Covering a molecule with small reduced density matrices: 8 electrons in 7 orbitals of [O=CH···H···AlH₂]⁻ with H1 2.39 Å from C and 1.56 Å from Al

The reacting complex [O=CH···H···AlH₂]⁻, with H1 2.39 Å from C and 1.56 Å from Al, in a straight line. It lies in the xy plane. Bond lengths in Å: Al–H7 1.55. We keep 8 electrons in 7 localized RHF/6-31G orbitals, and freeze the other 24. Filled in the mean field: 1 = σ(Al–H7), 2 = σ(H1–Al), 3 = p(O), 4 = sp(C). Empty: 5 = pz(Al), 6 = σ*(Al–H7), 7 = σ*(H1–Al).

H = Σ h_pq E_pq + ½ Σ (pq|rs)(E_pq E_rs − δ_qr E_ps), where E_pq = a_p†a_q + b_p†b_q, and a and b annihilate up and down electrons. Our bounds are for this finite model, defined by these rounded integrals, with h_pq = h_qp, (pq|rs) = (qp|rs) = (rs|pq) and all others zero. Repulsion integrals under 6 were replaced by their mean field. All energies are in millihartree.
h11 = −1810, h22 = −2066, h33 = −2100, h44 = −2123, h55 = −1404, h66 = −1248, h77 = −1479, h12 = −64, h13 = −1, h14 = 2, h16 = 44, h17 = 76, h23 = 1, h24 = −56, h26 = −54, h27 = −178, h34 = −113, h36 = 9, h37 = 8, h46 = −8, h47 = 34, h67 = 111
(11|11) = 538, (11|22) = 237, (11|33) = 101, (11|44) = 128, (11|55) = 274, (11|66) = 449, (11|77) = 242, (22|22) = 519, (22|33) = 150, (22|44) = 237, (22|55) = 286, (22|66) = 262, (22|77) = 470, (33|33) = 749, (33|44) = 311, (33|55) = 110, (33|66) = 106, (33|77) = 151, (44|44) = 626, (44|55) = 150, (44|66) = 141, (44|77) = 238, (55|55) = 312, (55|66) = 278, (55|77) = 273, (66|66) = 414, (66|77) = 258, (77|77) = 466
(12|12) = 6, (15|15) = 18, (16|16) = 111, (17|17) = 12, (25|25) = 26, (26|26) = 16, (27|27) = 122, (47|47) = 15, (56|56) = 21, (57|57) = 22, (67|67) = 16
(11|12) = 9, (11|14) = 6, (11|16) = −115, (11|17) = 15, (11|24) = −12, (11|26) = 30, (11|27) = −32, (11|37) = −7, (11|46) = −13, (11|47) = 20, (11|67) = −32, (22|16) = 30, (22|17) = −32, (22|27) = 101, (22|37) = −13, (22|47) = 28, (22|67) = −10, (33|17) = −7, (33|24) = 8, (33|27) = 21, (33|34) = 11, (33|36) = −9, (33|37) = 33, (33|46) = 8, (33|47) = −28, (33|67) = −6, (44|16) = 10, (44|17) = −13, (44|24) = 20, (44|27) = 50, (44|46) = 19, (44|47) = −61, (44|67) = −8, (55|12) = 9, (55|16) = 25, (55|17) = −8, (55|24) = −13, (55|26) = 7, (55|27) = −28, (55|37) = −8, (55|47) = 21, (55|67) = −6, (66|16) = −87, (66|17) = 10, (66|24) = −12, (66|26) = 17, (66|27) = −28, (66|37) = −8, (66|46) = −10, (66|47) = 20, (66|67) = −20, (77|16) = 24, (77|17) = −27, (77|27) = 118, (77|37) = −13, (77|47) = 25, (77|67) = −7
(12|16) = 6, (12|26) = 7, (12|27) = −12, (12|67) = −6, (15|25) = 11, (15|56) = 17, (15|57) = −10, (16|17) = −14, (16|26) = −6, (16|67) = 13, (17|27) = −10, (17|67) = 7, (24|27) = 14, (25|56) = 11, (25|57) = −22, (26|27) = −6, (26|67) = −13, (56|57) = −9

We want to raise a lower bound on the energy E of the lowest singlet by treating small clusters of orbitals exactly. Which clusters should they be, and how much does it matter that they agree where they overlap? The variational 2-RDM (two-electron reduced density matrix) lower bound, or bootstrap, is a semidefinite program. Its unknowns are the one- and two-body moments (expectation values), and it minimizes ⟨H⟩ under conditions that the true state meets. The moments that it finds, the minimizer, need not be those of any state. They can be taken real, and averaged over spin rotations and the changes of orbitals' signs that leave H unchanged. We start with the sum rules ⟨N⟩ = 8, ⟨E_pq N⟩ = 8⟨E_pq⟩ and ⟨S²⟩ = 0, and with ⟨O†O⟩ ≥ 0 for every O that removes two electrons (the P condition), adds two (Q) or moves one (G). At each step we try several further conditions, and keep the cheapest that gains at least two thirds as much as the best.

For orbital 1, say, n1 = E11, m1 = 2 − n1, S1 is its spin, and z1, s1 and d1 project on zero, single and double occupation. A configuration lists the number of electrons in each orbital. The upper bound comes from a truncated configuration-interaction (CI) trial state, here CISD (up to two electrons moved from 2222000), at −9148.539. Its main configurations, with their weights rounded down, are 2222000 97.6%, 2022002 1.1%, 0222020 0.90%, 2022200 0.08%, 1122200 0.06%, 0222011 0.03%. We build several such states with the help of full CI, which is affordable here, and pick one with a small error. Full CI also guides the search, by showing how much is left to gain. Numbers are computed in floating point unless they are called proved. Proved bounds are rounded outwards. Unproved energies and gains can be off by 1 in their last digit, as we round them so that they add up. Working uses the printed numbers, an expectation value given without working uses the unrounded moments, and a 0 may be a small number rounded.

Step 1. P, Q and G give −9150.700, which leaves a gap of 2.161. We show a few of the moments, rounded, in units of 10⁻⁵. We mostly pick ones that differ a lot from the trial state's, or that a test below depends on.
moment | meaning | trial state | minimizer
d5 | pz(Al) doubly occupied | 168 | 661
n5 | electrons in pz(Al) | 335 | 1495
m1m2 | holes in σ(Al–H7) times holes in σ(H1–Al) | 116 | 2337
m1n5 | holes in σ(Al–H7) times electrons in pz(Al) | 211 | 1936
m1n6 | holes in σ(Al–H7) times electrons in σ*(Al–H7) | 3724 | 4186
S4·S5 | spin correlation of sp(C) and pz(Al) | 0 | −174
E51E52 | electrons from σ(Al–H7) to pz(Al) and from σ(H1–Al) to pz(Al) | −3425 | −8828
Against the trial state, the minimizer changes the terms of H that move no electrons by +5.01. Among the others, it saves most on moving two electrons from σ(Al–H7) and σ(H1–Al) to pz(Al) (−1.19), then a pair from σ(Al–H7) to σ*(Al–H7) (−1.00), then a pair from σ(H1–Al) to σ*(H1–Al) (−0.73).
With K = n5 + n6 + n7 electrons excited, ⟨K(K − 1)⟩/⟨K⟩ would be 1 for double excitations alone. It is 1.00 in the trial state and 2.07 in the minimizer, whose excitations come in larger bunches.

Erdahl's T1 condition is ⟨O†O + OO†⟩ ≥ 0 for any sum O of products of three annihilators. The three-body terms cancel. T2 is like T1, but for products of a creator followed by two annihilators. The negative eigenvalues of the whole T1 matrix, over spin orbitals, add up to −9311 in those units, with most weight on products of the orbitals 156 (11%), 167 (9%), 126 (7%) and 127 (7%). Those of T2 add up to −42487, led by 7†25 (4%), 2†16 (4%), 5†27 (4%) and 6†15 (4%).

To find the numbered tests, we scan thousands of simple inequalities at the minimizer, and pick a few that it breaks, favouring short ones with a large estimated gain.

(1) An odd number of electrons in σ(Al–H7), pz(Al) and σ*(Al–H7) leaves a net spin. With Y = m1 − n5 − n6 + 1 and T = S1 − S5 + S6, Y + 2Tz is odd, so its square is at least 1, and averaging over rotations gives 3Y² + 4T² ≥ 3.
⟨Y²⟩ = ⟨1 + 3 m1 − n5 − n6 + 2 z1 + 2 d5 + 2 d6 − 2 m1n5 − 2 m1n6 + 2 n5n6⟩ = 100000 + 3(2363) − 1495 − 2139 + 2(1135) + 2(661) + 2(1027) − 2(1936) − 2(4186) + 2(1143) = 99143
⟨T²⟩ = ⟨¾ s1 + ¾ s5 + ¾ s6 − 2 S1·S5 + 2 S1·S6 − 2 S5·S6⟩ = ¾(94) + ¾(173) + ¾(85) − 2(36) + 2(2) − 2(9) = 178
⟨3Y² + 4T² − 3⟩ = 3(99143) + 4(178) − 300000 = −1859, which is impossible. The trial state gives 915.

(2) W = 2 S4·S5 + S3·S5 vanishes unless pz(Al) has an unpaired electron. If only orbital 4 has one too, W ≥ −3/2, and if only 3 has, W ≥ −¾. If both have, W is ¾ in the quartet and −¾ ± ½√3 in the doublets. So, rounding down, W ≥ −(13/8) s5.
⟨(13/8) s5 + 2 S4·S5 + S3·S5⟩ = (13/8)(173) + 2(−174) + (−43) ≈ −110, which is impossible. The trial state gives 0.

We can ask that a few orbitals have a positive reduced density matrix, with only the electron numbers and spins that the other orbitals can complete. Its higher moments are new unknowns, shared with any other condition on those orbitals.
A condition's cost is its number of Lagrange multipliers: one for an equation or inequality, and r(r + 1)/2 for each spin block with r rows, which makes 3724 for P, Q and G. Its least eigenvalue is that of its matrix at the current minimizer, in the moments' units, with a row for each distinct product of operators. Its gain is the rise in the bound when we add it and solve again. A density matrix has a row for each allowed state. Higher moments are chosen to make the least eigenvalue as large as possible, even where kept conditions share them.
We rank the small sets of orbitals by an estimate of their gain, and try the leading ones and a few others. Once we have kept two sets of four orbitals, we rank only sets of three, and try a set of four only if a test points to it or it was a runner-up in the last step.
condition | cost | least eigenvalue | gain
density matrix of {1,2,5} | 105 | −57 | 0.680
density matrix of {1,2,6} | 105 | −38 | 0.712
density matrix of {1,2,7} | 105 | −47 | 0.692
density matrix of {1,5,6} | 105 | −21 | 0.238
density matrix of {2,5,7} | 105 | −23 | 0.260
density matrix of {3,4,5} | 105 | −3.6 | 0.028
density matrix of {1,2,5,7} | 902 | −17 | 1.214
density matrix of {1,2,6,7} | 902 | −18 | 1.399
We keep the density matrix of {1,2,6,7}, and the gap falls to 0.762.

T2′ extends T2 by letting each of its two squares add its own single annihilators, on any of the same orbitals, to O. Braces limit O to some orbitals. Doublet or quartet limits O to that spin. An independent density matrix keeps its higher moments to itself, which matters only if it has two or more orbitals in common with another. Three-positivity is ⟨O†O⟩ ≥ 0 for every O with terms of degree one and three, with the three-body moments as new unknowns.
How much of that density matrix was needed? Each of these follows from it, and is tried in its place.
condition | cost | least eigenvalue | gain | part of its gain
T1 on {1,2,6,7} | 220 | −242 | 0.329 | 24%
quartet T2 on {1,2,6,7} | 300 | −299 | 0.952 | 68%
density matrices of {1,2,6}, {1,2,7}, {1,6,7} and {2,6,7} | 420 | −49 | 1.220 | 87%
independent density matrices of {1,2,6}, {1,2,7}, {1,6,7} and {2,6,7} | 420 | – | 1.118 | 80%
T2′ on {1,2,6,7} | 2928 | −786 | 1.240 | 89%
T1 on {1,2,6,7} plus T2′ on {1,2,6,7} | 3148 | – | 1.241 | 89%
three-positivity on {1,2,6,7} | 5732 | −826 | 1.370 | 98%

Step 2.
moment | meaning | trial state | minimizer
d5 | pz(Al) doubly occupied | 168 | 300
m4 | holes in sp(C) | 29 | 293
n5 | electrons in pz(Al) | 335 | 759
m1m4 | holes in σ(Al–H7) times holes in sp(C) | 1 | 457
E61² | a pair from σ(Al–H7) to σ*(Al–H7) | −18751 | −19341
⟨K(K − 1)⟩/⟨K⟩ is 1.26, against 1.00 in the trial state.

(3) This tests the amplitude for moving an electron from σ(H1–Al) to sp(C) with the T2 operators u = E14a7, v = E12a7 and w = E24a7, writing (u,v) for ⟨u†v + vu†⟩.
(u,u) = ⟨m4 − ½ m1m4 + ½ m1n7 − ½ m4n7 − 2 S1·S4⟩ = 293 − ½(457) + ½(300) − ½(326) − 2(−3) = 57.5
(v,v) = ⟨m2 − ½ m1m2 + ½ m1n7 − ½ m2n7 − 2 S1·S2⟩ = 2842 − ½(277) + ½(300) − ½(4994) − 2(−101) = 558.5
(w,w) = ⟨m4 − ½ m2m4 + ½ m2n7 − ½ m4n7 − 2 S2·S4⟩ = 293 − ½(175) + ½(4994) − ½(326) − 2(−20) = 2579.5
(u,v) = ⟨−E42 + ½ E42n7 + E41E12⟩ = −301 + ½(260) + (−65) = −236
(u,w) = ⟨−½ E21n7 + E24E41⟩ = −½(607) + 15 = −288.5
(v,w) = ⟨E12E42⟩ = −15
For O = 9u + 3v + w, (O,O) = 81(57.5) + 9(558.5) + 2579.5 + 54(−236) + 18(−288.5) + 6(−15) = −5763.5, which is impossible. The trial state gives 5871.

(4) An odd number of electrons in p(O) and sp(C) leaves a net spin. With Y = m3 + m4 − 1 and T = S3 + S4 + 2 S5, Y + 2Tz is odd, so 3Y² + 4T² ≥ 3.
⟨Y²⟩ = ⟨1 − m3 − m4 + 2 z3 + 2 z4 + 2 m3m4⟩ = 100000 − 45 − 293 + 2(0) + 2(27) + 2(3) = 99722
⟨T²⟩ = ⟨¾ s3 + ¾ s4 + 3 s5 + 2 S3·S4 + 4 S3·S5 + 4 S4·S5⟩ = ¾(45) + ¾(239) + 3(158) + 2(−2) + 4(−23) + 4(−119) = 115
⟨3Y² + 4T² − 3⟩ = 3(99722) + 4(115) − 300000 = −374, which is impossible. The trial state gives 0.

condition | cost | least eigenvalue | gain if independent | gain
density matrix of {1,2,5} | 105 | −2.1 | 0.010 | 0.017
density matrix of {2,4,5} | 105 | −1.3 | – | 0.051
density matrix of {2,4,7} | 105 | −2.5 | 0.044 | 0.077
density matrix of {2,5,7} | 105 | −3.5 | 0.029 | 0.034
density matrix of {3,4,5} | 105 | −0.95 | – | 0.014
density matrix of {1,2,4,7} | 902 | −2.1 | 0.196 | 0.230
density matrix of {1,2,5,7} | 902 | −2.2 | 0.160 | 0.200
density matrix of {2,5,6,7} | 902 | −2.2 | 0.113 | 0.137
We keep the density matrix of {1,2,4,7}, and the gap falls to 0.532.

Step 3.
moment | meaning | trial state | minimizer
d5 | pz(Al) doubly occupied | 168 | 239
m4 | holes in sp(C) | 29 | 107
n5 | electrons in pz(Al) | 335 | 525
S4·S5 | spin correlation of sp(C) and pz(Al) | 0 | −34
E61² | a pair from σ(Al–H7) to σ*(Al–H7) | −18751 | −19297

The negative eigenvalues of T1 add up to −467, led by 156 (23%), 247 (14%), 126 (8%) and 167 (5%). Those of T2 add up to −1767, led by 5†27 (5%), 6†16 (4%), 2†16 (4%) and 1†15 (3%).

(5) An odd number of electrons in sp(C) leaves a net spin. With Y = m4 − 1 and T = 2 S3 + S4 + 2 S5, Y + 2Tz is odd, so 3Y² + 4T² ≥ 3.
⟨Y²⟩ = ⟨1 − m4 + 2 z4⟩ = 100000 − 107 + 2(12) = 99917
⟨T²⟩ = ⟨3 s3 + ¾ s4 + 3 s5 + 4 S3·S4 + 8 S3·S5 + 4 S4·S5⟩ = 3(29) + ¾(83) + 3(46) + 4(−1) + 8(−12) + 4(−34) ≈ 51
⟨3Y² + 4T² − 3⟩ = 3(99917) + 4(51) − 300000 = −45, which is impossible. The trial state gives 8.2.

condition | cost | least eigenvalue | gain if independent | gain
density matrix of {2,4,6} | 105 | 0.06 | 0.000 | 0.000
density matrix of {3,4,5} | 105 | −0.43 | – | 0.011
density matrix of {4,5,6} | 105 | −0.36 | – | 0.002
density matrix of {5,6,7} | 105 | −1.0 | 0.005 | 0.005
density matrix of {1,2,5,7} | 902 | −0.54 | 0.030 | 0.055
We keep the density matrix of {1,2,5,7}, and the gap falls to 0.477.

In one more step we solve with 5 conditions, but the one that we would keep narrows the gap by only 1%. We stop without it.

These three additions cost 2706. Leaving out each addition in turn would lose 0.266, 0.085 and 0.055. For comparison, P, Q and G would leave 0.692 with the density matrices of all triples at a cost of 3675, or 0.560 with all of T1 at a cost of 6958, or 0.417 with all of T2′ at a cost of 74781.

For the conditions that we kept, the Lagrange multipliers write H as a constant plus terms with nonnegative expectation values (a sum-of-squares certificate, too long to print). Rounding them and the trial state, checking in exact arithmetic and rounding the result outwards proves −9149.017 ≤ E ≤ −9148.539.
Evaluating the certificate in the trial state shows where the remaining gap is, rounded so as to add up: 0.062 in P, 0.114 in Q, 0.060 in G, 0.098 in the density matrix of {1,2,6,7}, 0.073 in the density matrix of {1,2,4,7} and 0.070 in the density matrix of {1,2,5,7}. Full CI gives −9148.949, so 0.410 of the gap is the trial state's own error.